Is there a gap in a qutrit chain with the moves 01 ↔ 12 and 11 ↔ 22?

Each site of an infinite chain has the states |0⟩, |1⟩, |2⟩, and H = Σhᵢ, where hᵢ acts on 2 consecutive sites as P₁ + P₂ + 2P₃, with orthogonal projectors on
P₁: |01⟩ − |12⟩
P₂: |11⟩ + |22⟩
P₃: |20⟩
Bound Δ, the infimum of the positive spectrum over all finite defects and domain walls between zero-energy states.

All bounds are rounded outwards (lower ones down, upper ones up). The percentage width comes from the printed bounds, as does the percentage after “at least”, which is rounded down.

Up to period 3, the repeating patterns on which no term acts are 0 and 021.

Upper bounds. H maps a finite defect in such patterns only to other shapes and positions of it, and any positive level among these is at least Δ. A search of hundreds of defects for low levels gave these examples:
- …000 20102 000… and …000 21202 000… form a closed class, which stays in place. On it 2H = [[9,−1], [−1,9]]. Here the lowest level is 4.
- …000 2 000… cannot move. On it H = 2.
- …000 2011 000…, …000 2121 000… and …000 2022 000… form a closed class, which stays in place. On it 2H = [[6,−1,1], [−1,1,0], [1,0,9]]. Here the lowest level is at most 0.4015, a root of 4x³ − 32x² + 67x − 22.
- …102102 2 000… reaches more than 1000 shapes. Keeping 3, 10, 40, 200, 1000 of them, always adding the narrowest neighbour (widths up to 3, 5, 6, 7, 9), and minimizing ⟨H²⟩/⟨H⟩, which ignores zero modes, gives Δ ≤ 0.651, 0.319, 0.232, 0.230, 0.229.

On 3 sites, h₁+h₂ splits the strings on which it acts into connected classes:
001 012 111 122 221: [[1,−1,0,0,0], [−1,2,0,−1,0], [0,0,2,1,1], [0,−1,1,2,0], [0,0,1,0,1]]/2, characteristic polynomial x(4x² − 6x + 1)(4x² − 10x + 5), eigenvalues 0, (3 − √5)/4, (5 − √5)/4, (3 + √5)/4, (5 + √5)/4
010 120 (and 2 more with this spectrum): [[1,−1], [−1,5]]/2, characteristic polynomial x² − 3x + 1, eigenvalues (3 − √5)/2, (3 + √5)/2
011 022 121: [[2,1,−1], [1,1,0], [−1,0,1]]/2, eigenvalues 0, 1/2, 3/2
020 (and 2 more with this spectrum): 2
101 112 211 222: [[1,−1,0,0], [−1,2,0,1], [0,0,1,1], [0,1,1,2]]/2, characteristic polynomial x(x − 1)(2x² − 4x + 1), eigenvalues 0, (2 − √2)/2, 1, (2 + √2)/2

Lower bounds. Let εₘ be the least nonzero level of m consecutive terms with open ends. Terms more than 1 apart commute, so their products are ≥ 0, and ‖h‖ ≤ 2. Squaring the block and adding its translates, as Knabe did, then gives Δ ≥ (mεₘ − 2)/(m − 1), which no length below makes positive. More flexibly, a semidefinite program makes Σᵢⱼhᵢhⱼ/(m − |i − j|) − γΣhᵢ/m + Y⊗1 − 1⊗Y ≥ 0 on the block, where Y acts on the excited states of m − 1 terms, within each class of strings that they connect. Over all translates Y cancels and only distant products are missing, so H² ≥ γH and Δ ≥ γ.
m | largest matrix | εₘ ≥ | in the class of | unknowns in Y | γ | seconds
2 | 5 | 0.1909 | 001 | 3 | fails (≈ −0.60) | 0.03
3 | 12 | 0.0239 | 0001 | 31 | fails (≈ −0.32) | 0.06
4 | 31 | 0.0242 | 00001 | 252 | 0.00674 | 0.3
5 | 83 | 0.0390 | 000011 | 1782 | 0.184 | 3
6 | 225 | 0.0481 | 0000001 | – | not run | 0.2

What mattered at m = 5. Each version of that inequality is limited by a worst block state (uncertified), whose products at distance 0, 1, … add up to about the best γ, in units of its energy. With Y = 0 it has 3, 20, 38, 31, 8% of its energy on successive terms, whereas Y forces equal shares.
version | % of its energy in the leading parts of h | products by distance | γ
Y = 0 | P₁: 47, P₂: 39, P₃: 14 | 1.141, −1.462, 0.116, 0.023, 0.003 | none
no products beyond distance 1 | P₂: 39, P₁: 38, P₃: 23 | 1.235, −1.393 | none
full | P₂: 61, P₁: 24, P₃: 15 | 1.153, −1.127, 0.110, 0.037, 0.011 | 0.184

So 0.184 ≤ Δ ≤ 0.229, a width of 20% of the upper bound. The level ε₆ ≤ 0.0482, with <1, 7, 26, 31, 28, 8% of its energy on successive terms, lies at least 73% below Δ: the ends put it inside the bulk gap.